A particle in a polyomino of 13 squares

A B C ·
D E F ·
G H I ·
J K L M

A to M are unit squares. Bound the lowest eigenvalue λ of the continuum −∇² in the lettered region, with ψ = 0 on its walls. Where is the coarse lower bound's slack?

Bounds are rounded outwards (lower ones down, upper ones up). Gaps come from the printed bounds.

Enlarging the region lowers λ, so the enclosing 4×4 box gives λ ≥ π²(1/16 + 1/16) ≥ 1.233. Rounding it into a disc of the same area 13 also lowers it (Faber–Krahn), so λ ≥ 2.4048²π/13 ≥ 1.397. Along a wall-to-wall chord of length ℓ, the kinetic energy is at least π²/ℓ² per unit probability. Summed over the axis-parallel chords through a point, 1/ℓ² is 1/16 + 1/16 = 1/8 in J, K and L; 1/16 + 1/9 = 25/144 in A, B, C, D, E, F, G, H and I; 1/16 + 1 = 17/16 in M. So λ ≥ π²/8 ≥ 1.233.

The inscribed 3×4 rectangle ABCDEFGHIJKL gives λ ≤ 25π²/144 ≤ 1.714. A better trial state mixes the normalized ground states of two rectangles, each extended by zero: u₁ on ABCDEFGHIJKL (3×4, level 1.714) and u₂ on JKLM (4×1, level 10.49). Where they overlap, (∫uᵢuⱼ, ∫∇uᵢ·∇uⱼ) is (0.213, 0.264) for u₁u₂. These are rounded to the safe side, and ψ = 100u₁ + u₂ has ∫ψ² ≥ 10043.6 and ∫|∇ψ|² ≤ 17203.29, so λ ≤ 1.713.

Hersch's method gives each shared edge its own number p, and adds p∫ψ² over that edge to the energy on one side and −p∫ψ² on the other, which changes nothing in total. Each square then separates into intervals with these Robin coefficients at their ends (∞ at walls), and λ is at least the lowest square's level. The table gives each interval's two coefficients and its ground state, with rounded constants and coordinates measured within the square, and adds up the exact levels, each rounded down.

square | x ends: ground state | y ends: ground state | level ≥
A | (∞, −0.605): sin(1.05x) | (−0.791, ∞): sin(0.776(1−y)) | 1.0955 + 0.6014 = 1.6969
B | (0.605, 0.603): cos(1.05x − 0.52) | (−0.791, ∞): sin(0.776(1−y)) | 1.0956 + 0.6014 = 1.6970
C | (−0.603, ∞): sin(1.05(1−x)) | (−0.793, ∞): sin(0.772(1−y)) | 1.1007 + 0.5958 = 1.6965
D | (∞, −0.609): sin(1.04x) | (−0.007, 0.791): cos(0.782y + 0.0089) | 1.0853 + 0.6116 = 1.6969
E | (0.609, 0.604): cos(1.05x − 0.53) | (−0.019, 0.791): cos(0.773y + 0.025) | 1.0997 + 0.5968 = 1.6965
F | (−0.604, ∞): sin(1.05(1−x)) | (−0.019, 0.793): cos(0.773y + 0.025) | 1.0981 + 0.5980 = 1.6961
G | (∞, −0.613): sin(1.04x) | (0.779, 0.007): cos(0.788y − 0.78) | 1.0751 + 0.6214 = 1.6965
H | (0.613, 0.558): cos(1.03x − 0.54) | (0.773, 0.019): cos(0.795y − 0.77) | 1.0646 + 0.6322 = 1.6968
I | (−0.558, ∞): sin(1.10(1−x)) | (0.546, 0.019): cos(0.694y − 0.67) | 1.2146 + 0.4816 = 1.6962
J | (∞, −0.618): sin(1.03x) | (∞, −0.779): sin(0.797y) | 1.0622 + 0.6344 = 1.6966
K | (0.618, 0.531): cos(1.02x − 0.54) | (∞, −0.773): sin(0.807y) | 1.0456 + 0.6508 = 1.6964
L | (−0.531, 2.877): sin(0.673(1−x) + 0.23) | (∞, −0.546): sin(1.12y) | 0.4529 + 1.2447 = 1.6976
M | (−2.877, ∞): sinh(2.86(1−x)) | (∞, ∞): sin(πy) | −8.1689 + 9.8696 = 1.7007

Hence λ ≥ 1.6961, set by F. Subdividing tightens this. Each row below uses the optimal p on its grid for the lower bound, and Rayleigh–Ritz with piecewise biquadratic functions for the upper one. Graded parts grow as 1:3:5:… from both ends.

parts per side | numbers p | functions | lower | upper | gap/upper | time
1 | 18 | 37 | 1.6967 | 1.7078 | 0.65% | 7 ms
2 equal | 88 | 177 | 1.6996 | 1.7046 | 0.29% | 20 ms
4 equal | 384 | 769 | 1.7017 | 1.7041 | 0.14% | 40 ms
8 equal | 1600 | 3201 | 1.70283 | 1.70383 | 0.059% | 0.1 s
8 graded | 1600 | 3201 | 1.70327 | 1.70375 | 0.028% | 0.1 s
16 graded | 6528 | 13057 | 1.70358 | 1.70373 | 0.0088% | 0.7 s

The certificate's 1.6961 closes 98% of the gap between Faber–Krahn's 1.397 and the upper bound 1.70373.

With undivided squares, the best p makes all 13 levels equal, and their Lagrange multipliers act as probabilities. On the best trial state the 13 inequalities have a total slack of 1.70373 − 1.6967 ≈ 0.0070. The shares, uncertified, are:

square | multiplier | trial probability | slack
H | 25.0% | 25.0% | 1.0%
E | 24.4% | 24.6% | 0.2%
I | 8.4% | 8.2% | 11.6%
G | 7.9% | 7.9% | <0.1%
F, D (each) | 7.8% | 7.9% | <0.1%
K | 5.7% | 5.7% | 0.1%
B | 5.3% | 5.4% | <0.1%
L | 2.4% | 2.1% | 77.5%
J | 1.8% | 1.8% | <0.1%
A | 1.7% | 1.7% | <0.1%
C | 1.7% | 1.8% | <0.1%
M | 0.1% | <0.1% | 9.6%